The equation of state of the Hubbard model on the two-leg ladder

Spin-½ electrons move on an infinite one-dimensional lattice with sites A and B in each cell. Each cell's bonds, with the far end's cell offset in brackets, are of two types:
  α (legs): A–A(1), B–B(1), with t = 1
  β (rungs): A–B, with t = 2
Each site has three bonds.

  H = −Σ_bonds t T_ij + Σ_sites U d_i,

with T_ij = Σ_σ (c†_iσ c_jσ + h.c.), n_i = n_i↑ + n_i↓ and d_i = n_i↑ n_i↓. Here U = 16. Let e(n) be the ground-state energy per site at n electrons per site. What do bounds on it prove about the chemical potential, the charge gap at n = 1 and phase separation?

Bounds are rounded outwards (lower ones down, upper ones up), and the lines' intercepts down; a tiny safety margin can shift even round values. Percentages come from the printed numbers.

Lower bounds come from Anderson's argument. In a symmetry-averaged state equivalent terms have equal means, so one cell of H − μ Σ n_i has the same mean as any cluster operator h with the same total coefficient for each type of term. That mean is at least the lowest level of h over all particle numbers. All sites are equivalent. The coefficients are optimized on the sites A0 A1 B1 A2, and then on A0 B0 A1 B1 A2 B2 A3 B3, there with T_ij and S_i·S_j allowed on further pairs (S_i the spin at i), in 5 s a point. Sites are named by position, so B1 is site B of cell 1. Upper bounds are from matrix-product states of bond dimension up to 56. The gap between the two is given relative to the energy that the upper bound gains over uncorrelated sites, filled at random so as to minimize just the on-site terms.

At n = 1, with sites numbered from 1 as listed, the coefficients on four sites, at μ = 8, round to
  h = −2(T_12 + T_24)/2 − 2 T_23 + 26.66 d_2 + 5.34 d_3 − 13.33 n_2 − 2.67 n_3.
With 0, 1, 2, … electrons the lowest levels are about 0.00, −13.83, −17.16, −17.245, −17.245, −17.245, −17.16, −13.83, 0.00. The proved minimum gives e ≥ [−17.2454 + 8 × 2]/2 ≥ −0.623.

The table's other lower bounds, including all those on 8 sites, come from separate certificates that are not shown. Unless stated otherwise, what follows uses the better lower bound in each row. Each certificate holds at every density, as a line of slope μ below e(n).
n | lower bound, 4 sites | lower bound, 8 sites | upper bound | uncorrelated sites | gap | the better bound's line
1/6 | −0.667 | −0.644 | −0.623 | 0 | 3.4% | −0.076 − 3.412n
1/4 | −1.001 | −0.923 | −0.874 | 0 | 5.6% | −0.107 − 3.266n
1/2 | −1.585 | −1.341 | −1.284 | 0 | 4.4% | −1.065 − 0.552n
3/4 | −1.411 | −1.110 | −1.062 | 0 | 4.5% | −2.338 + 1.637n
1 | −0.623 | −0.530 | −0.527 | 0 | 0.57% | −8.528 + 7.998n
7/6 | 1.458 | 1.736 | 1.762 | 2.667 | 2.9% | −14.396 + 13.827n
5/4 | 2.589 | 2.890 | 2.938 | 4.000 | 4.5% | −15.04 + 14.344n
Exactly, e(0) = 0 and e(2) = 16.

Since e is convex, its slopes on either side of n lie between those of any chords to a lower and a higher density. The best chords give:
  n = 1/6: μ ≥ (−0.644 − 0)/(1/6) ≥ −3.87 and μ ≤ (−0.874 + 0.644)/(1/12) ≤ −2.76
  n = 1/4: μ ≥ (−0.923 + 0.623)/(1/12) ≥ −3.60 and μ ≤ (−1.284 + 0.923)/0.25 ≤ −1.44
  n = 1/2: μ ≥ (−1.341 + 0.874)/0.25 ≥ −1.87 and μ ≤ (−1.062 + 1.341)/0.25 ≤ 1.12
  n = 3/4: μ ≥ (−1.110 + 1.284)/0.25 ≥ 0.69 and μ ≤ (−0.527 + 1.110)/0.25 ≤ 2.34
  n = 1: μ ≥ (−0.530 + 1.062)/0.25 ≥ 2.12 and μ ≤ (1.762 + 0.530)/(1/6) ≤ 13.76
  n = 7/6: μ ≥ (1.736 + 0.527)/(1/6) ≥ 13.57 and μ ≤ (2.938 − 1.736)/(1/12) ≤ 14.43
  n = 5/4: μ ≥ (2.890 + 0.527)/0.25 ≥ 13.66 and μ ≤ (16 − 2.890)/0.75 ≤ 17.48
The charge gap at n = 1, the jump of the slope, is at most 13.76 − 2.12 = 11.64. Chords cannot show that it is positive.

If two densities coexist, e is linear between them. That rules out these pairs, and any that enclose them:
  0 and 1/4: mixed with weights 1/3 and 2/3, they have energy at least −0.616, but e(1/6) ≤ −0.623;
  1/6 and 1/2: mixed with weights 3/4 and 1/4, they have energy at least −0.819, but e(1/4) ≤ −0.874;
  1/4 and 3/4: mixed with weights 1/2 and 1/2, they have energy at least −1.017, but e(1/2) ≤ −1.284;
  1/2 and 1: mixed with weights 1/2 and 1/2, they have energy at least −0.936, but e(3/4) ≤ −1.062;
  3/4 and 7/6: mixed with weights 2/5 and 3/5, they have energy at least 0.597, but e(1) ≤ −0.527;
  7/6 and 2: mixed with weights 9/10 and 1/10, they have energy at least 3.162, but e(5/4) ≤ 2.938.

At a given μ the density minimizes e − μn. A line a + sn and a trial value Φ of e − μn then require a + (s − μ)n ≤ Φ.
  At μ = 0 the state with n = 1/2 reaches −1.284, so n ≥ (−1.284 + 1.065)/(−0.552) ≥ 0.39 and n ≤ (−1.284 + 2.338)/1.637 ≤ 0.65.
  At μ = 3.5 the state with n = 1 reaches −4.027, so n ≥ (−4.027 + 2.338)/(1.637 − 3.5) ≥ 0.90 and n ≤ (−4.027 + 8.528)/(7.998 − 3.5) ≤ 1.01.
  At μ = 7 the state with n = 1 reaches −7.527, so n ≥ (−7.527 + 2.338)/(1.637 − 7) ≥ 0.96 and n ≤ (−7.527 + 8.528)/(7.998 − 7) ≤ 1.01.
  At μ = 11 the state with n = 1 reaches −11.527, so n ≥ (−11.527 + 8.528)/(7.998 − 11) ≥ 0.99 and n ≤ (−11.527 + 14.396)/(13.827 − 11) ≤ 1.02.